BC₃²²⁺ as a rectangle: a lower bound from the local energy, built term by term

An electron moves around these fixed nuclei, with positions (x, y, z) in bohr:
  1: charge 5 at (0.548, 0.391, 0)
  2: charge 6 at (0.548, −0.309, 0)
  3: charge 6 at (−0.432, 0.391, 0)
  4: charge 6 at (−0.432, −0.309, 0)
E is the ground-state energy. In atomic units, without the constant repulsion between the nuclei, H = −∇²/2 + V, where V is the sum over the nuclei of −(charge)/(distance from the nucleus). Write Δ for ∇².
A variational calculation with many Gaussians gives E ≈ −38.63 (computed). The task is to prove a lower bound without a basis set.

Terms that are alike share a coefficient, and are written as sums:
  Σ is over all the nuclei
  Σ_A is over nucleus 1
  Σ_B is over nucleus 2
  Σ_C is over nucleus 3
  Σ_D is over nucleus 4
  Σ_K is over the pair (1, 2), 0.70 apart
  Σ_L is over the pair (3, 4), 0.70 apart
  Σ_M is over the pair (1, 3), 0.98 apart
  Σ_N is over the pair (2, 4), 0.98 apart
  Σ_O is over the pair (1, 4), 1.2 apart
  Σ_P is over the pair (2, 3), 1.2 apart
Inside a sum, a is the electron's distance from the first nucleus and b from the second. So |∇a| = 1 and Δa = 2/a, and c = ∇a·∇b is the cosine of the angle between the directions to the two nuclei. Also r² = x² + y² + z².

The local energy of φ = exp(−S) is
  W = Hφ/φ = V + ΔS/2 − |∇S|²/2.
For any state ψ, integration by parts gives ⟨ψ|H − W|ψ⟩ = ∫|∇ψ − ψ∇φ/φ|²/2 ≥ 0, so E ≥ inf W (Barta's inequality). Here S must be finite inside the region. It may have cusps, but no kink across a surface, which would add a delta function to W. W is concave in the coefficients of S, so optimizing them is a convex problem with one constraint for each configuration, and only a few constraints are active. Adding a multiple of f to S changes W at the rate Δf/2 − ∇S·∇f. It can raise the best bound by at most its coefficient times the sum of these rates, weighted by the active constraints' Lagrange multipliers. Limits are for ε → 0⁺. Where W diverges, the constraint is that its leading coefficient is not negative, and the rates are those of that coefficient. The rates use the printed coefficients. Multipliers and optimized values are only computed. The multipliers add up to 1, apart from those where W diverges, and negligible ones are left out. “Proved” means that W ≥ the bound was verified for all configurations by interval arithmetic on boxes, with 1/r as a coordinate far away, and with each pole bounded through its coefficient. Proved bounds are rounded down, and the gaps and their percentages come from the bounds and E as printed.

Start with S = α Σ_A(a) + β Σ_B(a) + γ Σ_C(a) + δ Σ_D(a), a product of orbitals on all the nuclei. W's poles at the nuclei must not be negative, so α ≥ 5, β ≥ 6, γ ≥ 6 and δ ≥ 6. But far away all the ∇a are parallel, so |∇S|² tends to at least 529, and the best bound is only −529/2. S needs each cusp only near its own nucleus.

Each new term comes from a scan of simple ones, with additive constants sized from the variational calculation. Every candidate in turn is added, with all the coefficients roughly optimized, and one is picked by how close its bound comes to the computed E, with a penalty for a long formula. The other candidates shown are sampled afterwards, favouring those that gain, but leaving out any that beat it or nearly tie. Pairs of the candidates shown are tried too, though some may be skipped. A pair is kept only if it looks clearly better than those tried that include the term picked and have no tiny coefficient. The search also tries dropping a term that it added earlier. These tries are reported only when they are adopted.

Round 1. About 440 candidates are tried for a term ηf, including these:
  f = ln(Σ_A(exp(−12a)) + Σ_B(exp(−12a)) + 0.5 Σ_C(exp(−12a)) + Σ_D(exp(−12a))).
  f = ln(Σ(exp(−3a))), for which, with m for the sum, ∇m = Σ((−3 exp(−3a))∇a), Δm = Σ((9 − 6/a) exp(−3a)) and Δf = Δm/m − |∇m|²/m².
  f = Σ_O(b/(1 + a)), Δf = Σ_O(2/(b(1 + a)) − 2b/(a(1 + a)²) − 2c/(1 + a)² + 2b/(1 + a)³).
  f = Σ_L(b/(0.2 + a)), Δf = Σ_L(2/(b(0.2 + a)) − 2b/(a(0.2 + a)²) − 2c/(0.2 + a)² + 2b/(0.2 + a)³).
With all the coefficients optimized again:
  f | best η | bound
  ln(Σ_A(exp(−12a)) + Σ_B(exp(−12a)) + 0.5 Σ_C(exp(−12a)) + Σ_D(exp(−12a))) | −0.41 | −55.7
  ln(Σ(exp(−3a))) | −2.5 | −40.7
  Σ_O(b/(1 + a)) | −16 | −124.9
  Σ_L(b/(0.2 + a)) | −0.27 | −200.2
Keep ln(Σ(exp(−3a))), so that S = α Σ_A(a) + β Σ_B(a) + γ Σ_C(a) + δ Σ_D(a) + η ln(Σ(exp(−3a))).
With η = −2.54, δ = −0.08, γ = −0.2, β = −0.08 and α = −0.03, E ≥ −40.8 is proved, which leaves a gap of 2.2 to the computed E.
At the optimum, the active constraints are:
  (1) (−0.413, −0.299, 0.154), 0.16 from nucleus 4: multiplier 0.76
  (2) (−0.414, 0.417, 0.127), 0.13 from nucleus 3: multiplier 0.24

Round 2. About 430 candidates are tried for a term ζf, including these:
  f = ln(0.1 Σ_A(exp(−5a)) + Σ_B(exp(−5a)) + Σ_C(exp(−5a)) + Σ_D(exp(−5a))).
  f = Σ_M(b/(0.2 + a)), Δf = Σ_M(2/(b(0.2 + a)) − 2b/(a(0.2 + a)²) − 2c/(0.2 + a)² + 2b/(0.2 + a)³).
  f = Σ_M(b/(0.1 + a)), Δf = Σ_M(2/(b(0.1 + a)) − 2b/(a(0.1 + a)²) − 2c/(0.1 + a)² + 2b/(0.1 + a)³).
  f = ln(Σ_A(exp(−6a)) + 0.5 Σ_B(exp(−6a)) + Σ_C(exp(−6a)) + Σ_D(exp(−6a))).
  f = ln(Σ_A(exp(−5a)) + Σ_B(exp(−5a)) + Σ_C(exp(−5a)) + 1.5 Σ_D(exp(−5a))).
With all the coefficients optimized again:
  f | rates at (1), (2) | weighted sum | best ζ | bound
  ln(0.1 Σ_A(exp(−5a)) + Σ_B(exp(−5a)) + Σ_C(exp(−5a)) + Σ_D(exp(−5a))) | −1.1, −6.2 | −2.3 | −0.49 | −39.79
  Σ_M(b/(0.2 + a)) | −0.323, 1.37 | 0.083 | no gain (meaning under about 1% of what is left to gain)
  Σ_M(b/(0.1 + a)) | −0.32, 1.5 | 0.12 | no gain
  ln(Σ_A(exp(−6a)) + 0.5 Σ_B(exp(−6a)) + Σ_C(exp(−6a)) + Σ_D(exp(−6a))) | −2.1, −8.0 | −3.5 | −0.27 | −39.92
  ln(Σ_A(exp(−5a)) + Σ_B(exp(−5a)) + Σ_C(exp(−5a)) + 1.5 Σ_D(exp(−5a))) | −1.6, −5.2 | −2.5 | −0.51 | −39.91
Keep ln(0.1 Σ_A(exp(−5a)) + Σ_B(exp(−5a)) + Σ_C(exp(−5a)) + Σ_D(exp(−5a))), so that S = α Σ_A(a) + β Σ_B(a) + γ Σ_C(a) + δ Σ_D(a) + η ln(Σ(exp(−3a))) + ζ ln(0.1 Σ_A(exp(−5a)) + Σ_B(exp(−5a)) + Σ_C(exp(−5a)) + Σ_D(exp(−5a))).
With ζ = −0.5, η = −1.44, δ = 0.14, γ = 0.1, β = 0.04 and α = 0.04, E ≥ −39.81 is proved, which leaves a gap of 1.2.
At the optimum, the active constraints are:
  (1) (−0.46, −0.335, 0.14), 0.15 from nucleus 4: multiplier 0.47
  (2) (−0.2, 0.01, 0.1), 0.41 from nucleus 4: multiplier 0.43
  (3) (−0.48, 0.48, 0), 0.10 from nucleus 3: multiplier 0.1

Round 3. About 430 candidates are tried for a term κf, including these:
  f = (x³ − 3xy²)/(0.05 + r²)³, Δf = −54x³/(0.05 + r²)⁴ + 162xy²/(0.05 + r²)⁴ + 48r²x³/(0.05 + r²)⁵ − 144r²xy²/(0.05 + r²)⁵.
  f = Σ_O(ab/(0.1 + a + b)), Δf = Σ_O(2a/(b(0.1 + a + b)) + 2b/(a(0.1 + a + b)) + 2c/(0.1 + a + b) − 2a(2 + c)/(0.1 + a + b)² − 2b(2 + c)/(0.1 + a + b)² + 4ab(1 + c)/(0.1 + a + b)³).
  f = Σ_N(b/(1 + a)), Δf = Σ_N(2/(b(1 + a)) − 2b/(a(1 + a)²) − 2c/(1 + a)² + 2b/(1 + a)³).
  f = Σ_N(ln(0.05 + (a − b)²)), Δf = Σ_N(4(a − b)/(a(0.05 + (a − b)²)) − 4(a − b)/(b(0.05 + (a − b)²)) + 4(1 − c)/(0.05 + (a − b)²) + 8(a − b)²(c − 1)/(0.05 + (a − b)²)²).
  f = Σ_P(ab/(a + b)), Δf = Σ_P(2a/(b(a + b)) + 2b/(a(a + b)) + 2c/(a + b) − 2a(2 + c)/(a + b)² − 2b(2 + c)/(a + b)² + 4ab(1 + c)/(a + b)³).
  f = Σ_C(a²/(1 + a)), Δf = Σ_C(6/(1 + a) − 6a/(1 + a)² + 2a²/(1 + a)³).
With all the coefficients optimized again:
  f | rates at (1), (2), (3) | weighted sum | best κ | bound
  (x³ − 3xy²)/(0.05 + r²)³ | −4.1, 1100, 7.2 | 470 | 0.00015 | −39.75
  Σ_O(ab/(0.1 + a + b)) | −0.067, −0.072, −2.4 | −0.30 | −1.5 | −39.50
  Σ_N(b/(1 + a)) | 0.27, 0.13, −1.4 | 0.043 | no gain
  Σ_N(ln(0.05 + (a − b)²)) | −5.8, 2.1, −3.3 | −2.2 | −0.015 | −39.76
  Σ_P(ab/(a + b)) | −1.1, 0.12, 2.0 | −0.27 | −1.5 | −39.59
  Σ_C(a²/(1 + a)) | −0.96, 0.91, 1.3 | 0.070 | 0.36 | −39.77
Keep Σ_O(ab/(0.1 + a + b)), so that S = α Σ_A(a) + β Σ_B(a) + γ Σ_C(a) + δ Σ_D(a) + η ln(Σ(exp(−3a))) + ζ ln(0.1 Σ_A(exp(−5a)) + Σ_B(exp(−5a)) + Σ_C(exp(−5a)) + Σ_D(exp(−5a))) + κ Σ_O(ab/(0.1 + a + b)).
With κ = −1.5, ζ = −0.46, η = −1.74, δ = 0.83, γ = −0.5, β = −0.57 and α = 0.72, E ≥ −39.53 is proved, which leaves a gap of 0.90.
At the optimum, the active constraints are:
  (1) (−0.26, 0, 0.26), 0.44 from nucleus 4: multiplier 0.48
  (2) (−0.43, 0.36, 0.17), 0.17 from nucleus 3: multiplier 0.3
  (3) (−0.526, −0.258, 0), 0.11 from nucleus 4: multiplier 0.15
  (4) (0.634, −0.312, 0), 0.086 from nucleus 2: multiplier 0.07
  (5) (ε − 0.432, −0.309, 0), on nucleus 4: εW → δ − 2.5η − 4.82ζ + 0.923κ − 6 (to three digits), multiplier 0.2

Round 4. About 430 candidates are tried for a term νf, including these:
  f = Σ_K(ln(0.05 + (a − b)²)), Δf = Σ_K(4(a − b)/(a(0.05 + (a − b)²)) − 4(a − b)/(b(0.05 + (a − b)²)) + 4(1 − c)/(0.05 + (a − b)²) + 8(a − b)²(c − 1)/(0.05 + (a − b)²)²).
  f = Σ_P((a − b)²/(a + b)²), Δf = Σ_P(4(a − b)/(a(a + b)²) − 4(a − b)/(b(a + b)²) + 4(1 − c)/(a + b)² − 4(a − b)²/(a(a + b)³) − 4(a − b)²/(b(a + b)³) + 12(1 + c)(a − b)²/(a + b)⁴).
  f = ln(10 Σ_A(exp(−6a)) + Σ_B(exp(−6a)) + Σ_C(exp(−6a)) + Σ_D(exp(−6a))).
  f = ln(5 Σ_A(exp(−6a)) + Σ_B(exp(−6a)) + Σ_C(exp(−6a)) + Σ_D(exp(−6a))).
  f = y²/(0.05 + r²), Δf = 2/(0.05 + r²) − 14y²/(0.05 + r²)² + 8r²y²/(0.05 + r²)³.
  f = Σ_K(ln(0.02 + (a − b)²)), Δf = Σ_K(4(a − b)/(a(0.02 + (a − b)²)) − 4(a − b)/(b(0.02 + (a − b)²)) + 4(1 − c)/(0.02 + (a − b)²) + 8(a − b)²(c − 1)/(0.02 + (a − b)²)²).
  f = Σ_P(a/(a + b)), Δf = Σ_P(2/(a(a + b)) − 2(2 + c)/(a + b)² − 2a/(b(a + b)²) + 4a(1 + c)/(a + b)³).
With all the coefficients optimized again:
  f | rates at (1), (2), (3), (4), (5) | weighted sum | best ν | bound
  Σ_K(ln(0.05 + (a − b)²)) | 11, 0.58, 8.6, −18, 0 | 5.5 | 0.047 | −39.33
  Σ_P((a − b)²/(a + b)²) | 1.9, 2.6, −1.2, −8.3, 0 | 0.93 | no gain
  ln(10 Σ_A(exp(−6a)) + Σ_B(exp(−6a)) + Σ_C(exp(−6a)) + Σ_D(exp(−6a))) | 14, 2.9, −19, −19, −5.9 | 2.2 | 0.073 | −39.39
  ln(5 Σ_A(exp(−6a)) + Σ_B(exp(−6a)) + Σ_C(exp(−6a)) + Σ_D(exp(−6a))) | 13.5, 2.04, −18.8, −23.9, −5.87 | 1.4 | 0.077 | −39.41
  y²/(0.05 + r²) | 5.4, 1.5, 5.7, 2.6, 0 | 4.1 | 0.042 | −39.37
  Σ_K(ln(0.02 + (a − b)²)) | 26, −1.8, 11, −20, 0 | 12 | 0.023 | −39.44
  Σ_P(a/(a + b)) | 0.36, 0.33, −1.9, 2.8, 0 | 0.18 | no gain
Keep Σ_K(ln(0.05 + (a − b)²)), so that S = α Σ_A(a) + β Σ_B(a) + γ Σ_C(a) + δ Σ_D(a) + η ln(Σ(exp(−3a))) + ζ ln(0.1 Σ_A(exp(−5a)) + Σ_B(exp(−5a)) + Σ_C(exp(−5a)) + Σ_D(exp(−5a))) + κ Σ_O(ab/(0.1 + a + b)) + ν Σ_K(ln(0.05 + (a − b)²)).
With ν = 0.05, κ = −1.5, ζ = −0.62, η = −1.45, δ = 0.79, γ = −0.53, β = −0.535 and α = 0.8, E ≥ −39.36 is proved, which leaves a gap of 0.73.

So far, S = 0.8 Σ_A(a) − 0.535 Σ_B(a) − 0.53 Σ_C(a) + 0.79 Σ_D(a) − 1.45 ln(Σ(exp(−3a))) − 0.62 ln(0.1 Σ_A(exp(−5a)) + Σ_B(exp(−5a)) + Σ_C(exp(−5a)) + Σ_D(exp(−5a))) − 1.5 Σ_O(ab/(0.1 + a + b)) + 0.05 Σ_K(ln(0.05 + (a − b)²))
gives E ≥ −39.36. The gap is 1.9% of the binding energy, −E.

The search went further. Those steps are left out, as each gained little or was not proved, but they did lead to a better bound. The best one proved is E ≥ −39.19, which leaves a gap of 0.56, and comes from
  S = Σ_A(a) − 0.509 Σ_B(a) − 0.5 Σ_C(a) + 1.023 Σ_D(a) − 1.62 ln(Σ(exp(−3a))) − 0.55 ln(0.1 Σ_A(exp(−5a)) + Σ_B(exp(−5a)) + Σ_C(exp(−5a)) + Σ_D(exp(−5a))) − 1.7 Σ_O(ab/(0.1 + a + b)) + 0.04 Σ_K(ln(0.05 + (a − b)²)) + 1.2/Σ(a) + 0.0052x/(0.2 + r²)².